Local energies of the spin-1 Ising sawtooth chain with a field along x

Each cell n ∈ ℤ has spins aₙ and bₙ of length 1 (ħ = 1), and

H = Σₙ [aᶻₙbᶻₙ + bᶻₙaᶻₙ₊₁ + 0.5 aᶻₙaᶻₙ₊₁ − 1.5 (aˣₙ + bˣₙ)].

Bound the ground-state energy per cell, e, by Barta's inequality with Jastrow functions.

Bounds are rounded outwards (lower ones down, upper ones and ⟨H⟩ up), but a fraction's decimal after ≈ is rounded to the nearest. Gaps come from the printed bounds.

No off-diagonal element in the z basis is positive. The ground state is then nonnegative, so for any ψ > 0, e is an average of the local energy Hψ/ψ per cell over configurations, and at least its minimum. For spins of length s and z component m, put ψ = φ Π √binomial(2s, s + m). A step from m to m ± 1 then contributes s ∓ m in place of a square root. A pattern lists the sites in the order a₁, b₁, a₂, … and repeats. In patterns, +, 0 and − are m = 1, 0 and −1.

For φ = 1 the local energy is −0.5 on ++, −2.5 on +0, −4.5 on +−, −3 on 0+, −3.5 on ++−+ and −4 on +−0−, and a search of all patterns finds nothing lower than −4.5.

For φ = Πₙ u^((aᶻₙ)² + (bᶻₙ)²), lowering aᶻₙ multiplies φ by u^(−2aᶻₙ + 1); lowering bᶻₙ, by u^(−2bᶻₙ + 1) (with the values before the move).

pattern | local energy | at u = 9/7
++ | 2.5 − 3u⁻¹ | 0.1667
+0 | 0.5 − 1.5(u⁻¹ + u) | −2.5952
+− | −1.5 − 3u⁻¹ | −3.8333
0+ | −1.5(u⁻¹ + u) | −3.0952
00 | −3u | −3.8571
+−0− | −1 − 2.25u⁻¹ − 0.75u | −3.7143

Each piece of the local energy depends on at most three consecutive spins, so a configuration is a path through overlapping words, and the lowest is a cycle. The table shows a few, including the lowest from a search of them all, the pattern 00, so e ≥ −27/7 ≈ −3.8571.

For φ = Πₙ u^((aᶻₙ)²) v^(aᶻₙbᶻₙ + bᶻₙaᶻₙ₊₁) w^((bᶻₙ)²), lowering aᶻₙ multiplies φ by u^(−2aᶻₙ + 1) v^(−bᶻₙ₋₁ − bᶻₙ); lowering bᶻₙ, by v^(−aᶻₙ − aᶻₙ₊₁) w^(−2bᶻₙ + 1).

pattern | local energy | at u = 15/13, v = 3/4, w = 14/13
++ | 2.5 − 1.5(u⁻¹v⁻² + v⁻²w⁻¹) | −2.2873
+0 | 0.5 − 1.5u⁻¹ − 0.75(v⁻²w + v²w) | −2.6902
+− | −1.5 − 1.5(u⁻¹v² + v²w⁻¹) | −3.0147
0+ | −1.5w⁻¹ − 0.75(uv⁻² + uv²) | −3.4181
++−+ | −0.5 − 0.75(u⁻¹v⁻² + u⁻¹v²) − 1.5w⁻¹ | −3.4140
+0−0 | −0.5 − 1.5(u⁻¹ + w) | −3.4154
+−0− | −1 − 0.75u⁻¹v² − 1.5vw⁻¹ − 0.375(uv⁻² + uv²) | −3.4229

With words of three spins, the search finds no cycle below the pattern +−0−, so e ≥ −3.4229.

A matrix-product state of bond dimension 16 gives e ≤ −3.1776. Each row below optimizes one factor for every product of z components of its type and of even degree. Distances count places in the order above. The factors printed above were simplified, so a row of the same type can do better. A gap is the distance to −3.1776 as a fraction of |e| ≈ 3.1776.

products | factors | e ≥ | gap | some lowest patterns | ⟨H⟩ in ψ | time
one site | 2 | −3.843 | 21% | 00, −+ | −2.910 | 0.01 s
pairs, distance ≤ 1 | 4 | −3.420 | 7.6% | 0+, ++−+, +0−0 | −3.157 | 0.05 s
pairs, distance ≤ 2 | 6 | −3.221 | 1.4% | ++, 0+, 00 | −3.17681 | 0.04 s
pairs, distance ≤ 3 | 8 | −3.202 | 0.77% | ++, +0−0, +0−+0− | −3.17752 | 0.08 s
pairs, distance ≤ 4 | 10 | −3.201 | 0.74% | ++, 0+, +0−0 | not computed | 0.5 s
degree ≤ 4, distance ≤ 1 | 6 | −3.408 | 7.3% | 0+, 00, ++−+ | −3.155 | 0.02 s
degree ≤ 4, distance ≤ 2 | 16 | −3.207 | 0.93% | 0+, 00, ++0+ | −3.17709 | 0.1 s

So local energies and that state give −3.201 ≤ e ≤ −3.1776. The lower bound comes from the optimized factors of the row “pairs, distance ≤ 4”, by a separate certificate that is not printed. For comparison, locally translation-invariant density matrices on four spins give e ≥ −3.1797 (0.1 s), a gap of 0.0021, which is 11 times narrower than the 0.0234 of local energies. Altogether, with those density matrices, −3.1797 ≤ e ≤ −3.1776.